Handy–Bessis bounds for the potential 2x⁴ + 4x² + 3x on x > 0

A particle is held in x > 0 by a hard wall, where ψ = 0. It has H = p² + V, with V = 2x⁴ + 4x² + 3x and ħ = 2m = 1. Bound the lowest level, E₀.

Bounds, including derived ones, are rounded outwards (lower ones down, upper ones up). Widths come from the printed numbers.

The lowest state has no node, so μₜ = ∫xᵗψ dx are the moments of a positive measure. For a test function h, (H − E)h = R with
  R = −h″ + (2x⁴ + 4x² + 3x − E)h.
At E = E₀, ∫Rψ dx = −σh(0), where σ = |ψ′| at x = 0. Taking h = xᵗ gives
  2μₜ₊₄ + 4μₜ₊₂ + 3μₜ₊₁ − Eμₜ − t(t − 1)μₜ₋₂ + σδₜ₀ = 0
With μ₀ = 1, in terms of E, μ₁, μ₂, μ₃ and μ₄,
  σ = E − 3μ₁ − 4μ₂ − 2μ₄
  μ₅ = 0.5Eμ₁ − 1.5μ₂ − 2μ₃
  μ₆ = 1 + 0.5Eμ₂ − 1.5μ₃ − 2μ₄
  μ₇ = 3μ₁ − Eμ₁ + 3μ₂ + 4μ₃ + 0.5Eμ₃ − 1.5μ₄

Their Hankel matrix must be positive, also when weighted by x. For instance,
  μ₃μ₅ − μ₄² = 0.5Eμ₁μ₃ − 1.5μ₂μ₃ − 2μ₃² − μ₄² ≥ 0
  μ₄μ₆ − μ₅² = μ₄ − 0.25E²μ₁² + 1.5Eμ₁μ₂ + 2Eμ₁μ₃ − 2.25μ₂² − 6μ₂μ₃ + 0.5Eμ₂μ₄ − 4μ₃² − 1.5μ₃μ₄ − 2μ₄² ≥ 0
Where that fails, some h has R > 0 and is not negative at a wall, which the integral above forbids at E₀. At E = 7,
  h = x⁴ + 10x³ − 40x² + 36x + 1
  h″ = 12x² + 60x − 80
  R = 2x⁸ + 20x⁷ − 76x⁶ + 115x⁵ − 135x⁴ − 46x³ + 380x² − 309x + 73
R is positive for x > 0, with minimum 1.8 at x ≈ 0.518. As h > 0 too, the local energy E + R/h exceeds E, and E₀ > 7 (Barta).
At E = 10,
  h = x⁶ + 1000x⁵ − 4300x⁴ + 5600x³ − 900x² − 1770x + 5
  h″ = 30x⁴ + 20000x³ − 51600x² + 33600x − 1800
  R = 2x¹⁰ + 2000x⁹ − 8596x⁸ + 15203x⁷ − 16010x⁶ − 4040x⁵ + 56180x⁴ − 85780x³ + 55310x² − 15885x + 1750
R is positive for x > 0, with minimum 20 at x ≈ 0.843. Here h(0) = 5, and h changes sign at x ≈ 0.00282 and 1.41. Kept only where h < 0, so that hR < 0, the test function is a trial state of energy below E, so E₀ < 10.
The table has the best bounds found as more moments are used, each with an exactly checked h. Diagonalization guides the search for E. The interval's width is relative to the first excitation energy, E₁ − E₀ ≈ 12.7.

moments up to | matrix size | E₀ | width | seconds
x⁴ | 3 | ≥ −0.1 | — | 0.03
x⁶ | 4 | ≥ −0.1 | — | 0.05
x⁸ | 5 | ≥ 7.7 | — | 0.04
x¹⁰ | 6 | [8.82, 9.8] | 0.077 | 0.05
x¹² | 7 | [9.14, 9.316] | 0.014 | 0.06
x¹⁴ | 8 | [9.2773, 9.304] | 0.0021 | 0.06
x¹⁶ | 9 | [9.2774, 9.28087] | 2.7×10⁻⁴ | 0.07
x²⁰ | 11 | [9.28035, 9.280439] | 7.0×10⁻⁶ | 0.1
x²⁴ | 13 | [9.2804236, 9.2804255] | 1.5×10⁻⁷ | 0.2

With moments up to x¹⁰: without the matrix weighted by x, only E₀ ≥ 1.2 is found. Any positive factor may multiply both the measure and the test function, which changes the recursion. With moments up to x¹⁰, and factors scaled to the diagonalized state's size:

factor | E₀ | width
exp(−x) | [8.6, 9.42] | 0.065
exp(−2x) | [9.08, 9.74] | 0.052
exp(−6x) | [8.94, 10.1] | 0.091
exp(−0.6x²) | [9.15, 9.293] | 0.011
exp(−1.6x²) | [9.259, 9.2837] | 0.0019
exp(−4x²) | [−224.3, 11.0] | 19

With the factor exp(−1.6x²),
  R = −h″ + 6.4xh′ + (2x⁴ − 6.24x² + 3x + 3.2 − E)h
  2μₜ₊₄ − 6.24μₜ₊₂ + 3μₜ₊₁ + [3.2(2t + 1) − E]μₜ − t(t − 1)μₜ₋₂ + σδₜ₀ = 0
At E = 9.1,
  h = x⁴ + 400x³ − 80x² + 2000x + 1
  h′ = 4x³ + 1200x² − 160x + 2000
  h″ = 12x² + 2400x − 160
  R = 2x⁸ + 800x⁷ − 166.24x⁶ + 1507x⁵ + 1720.9x⁴ − 7400x³ + 5429.76x² − 1397x + 154.1
R is positive for x > 0, with minimum 11 at x ≈ 0.702. Also h > 0, so E₀ > 9.1.
At E = 9.7,
  h = x⁴ − 1.4x³ − 0.4x² − 5x + 0.01
  h′ = 4x³ − 4.2x² − 0.8x − 5
  h″ = 12x² − 8.4x − 0.8
  R = 2x⁸ − 2.8x⁷ − 7.04x⁶ + 1.736x⁵ + 17.416x⁴ + 12.22x³ − 29.5824x² + 8.93x + 0.735
R is positive for x > 0, with minimum 0.090 at x ≈ 0.625. Here h(0) = 0.01, and h changes sign at x ≈ 0.00200 and 2.42, so E₀ < 9.7.

moments up to | E₀ with this factor | width | seconds
x⁴ | ≥ 1.8 | — | 0.02
x⁶ | ≥ 3.1 | — | 0.2
x⁸ | [9.13, 9.55] | 0.033 | 0.03
x¹⁰ | [9.259, 9.2837] | 0.0019 | 0.05
x¹² | [9.28028, 9.2836] | 2.6×10⁻⁴ | 0.06
x¹⁴ | [9.28032, 9.28054] | 1.7×10⁻⁵ | 0.06
x¹⁶ | [9.280409, 9.2804289] | 1.6×10⁻⁶ | 0.07
x²⁰ | [9.2804248, 9.2804251] | 2.4×10⁻⁸ | 0.1

Let E* be the lowest level for V = 2x⁴ + 2x² + 3x. With test functions exp(−1.6x²) h,
  R = −h″ + 6.4xh′ + (2x⁴ − 8.24x² + 3x + 3.2 − E)h
  2μₜ₊₄ − 8.24μₜ₊₂ + 3μₜ₊₁ + [3.2(2t + 1) − E]μₜ − t(t − 1)μₜ₋₂ + σδₜ₀ = 0
  σ = −3.2 + E − 3μ₁ + 8.24μ₂ − 2μ₄
  μ₅ = −4.8μ₁ + 0.5Eμ₁ − 1.5μ₂ + 4.12μ₃
  μ₆ = 1 − 8μ₂ + 0.5Eμ₂ − 1.5μ₃ + 4.12μ₄
At E = 8.1,
  h = x⁴ + 200x³ − 40x² + 480x + 0.5
  h′ = 4x³ + 600x² − 80x + 480
  h″ = 12x² + 1200x − 80
  R = 2x⁸ + 400x⁷ − 88.24x⁶ − 685x⁵ + 951.3x⁴ − 1215.2x³ + 1107.88x² − 478.5x + 77.55
R is positive for x > 0, with minimum 3.0 at x ≈ 0.449. Also h > 0, so E* > 8.1.
At E = 9,
  h = x⁴ − 2x³ − 0.4x² − 4x + 0.04
  h′ = 4x³ − 6x² − 0.8x − 4
  h″ = 12x² − 12x − 0.8
  R = 2x⁸ − 4x⁷ − 9.04x⁶ + 11.48x⁵ + 17.176x⁴ + 4.96x³ − 27.1296x² + 9.72x + 0.568
R is positive for x > 0, with minimum 0.32 at x ≈ 0.606. Here h(0) = 0.04, and h changes sign at x ≈ 0.00999 and 2.70, so E* < 9.
Moments up to x²⁰ put E* in [8.2375384, 8.2375388], and E* − E₀ in [−1.0428867, −1.0428860].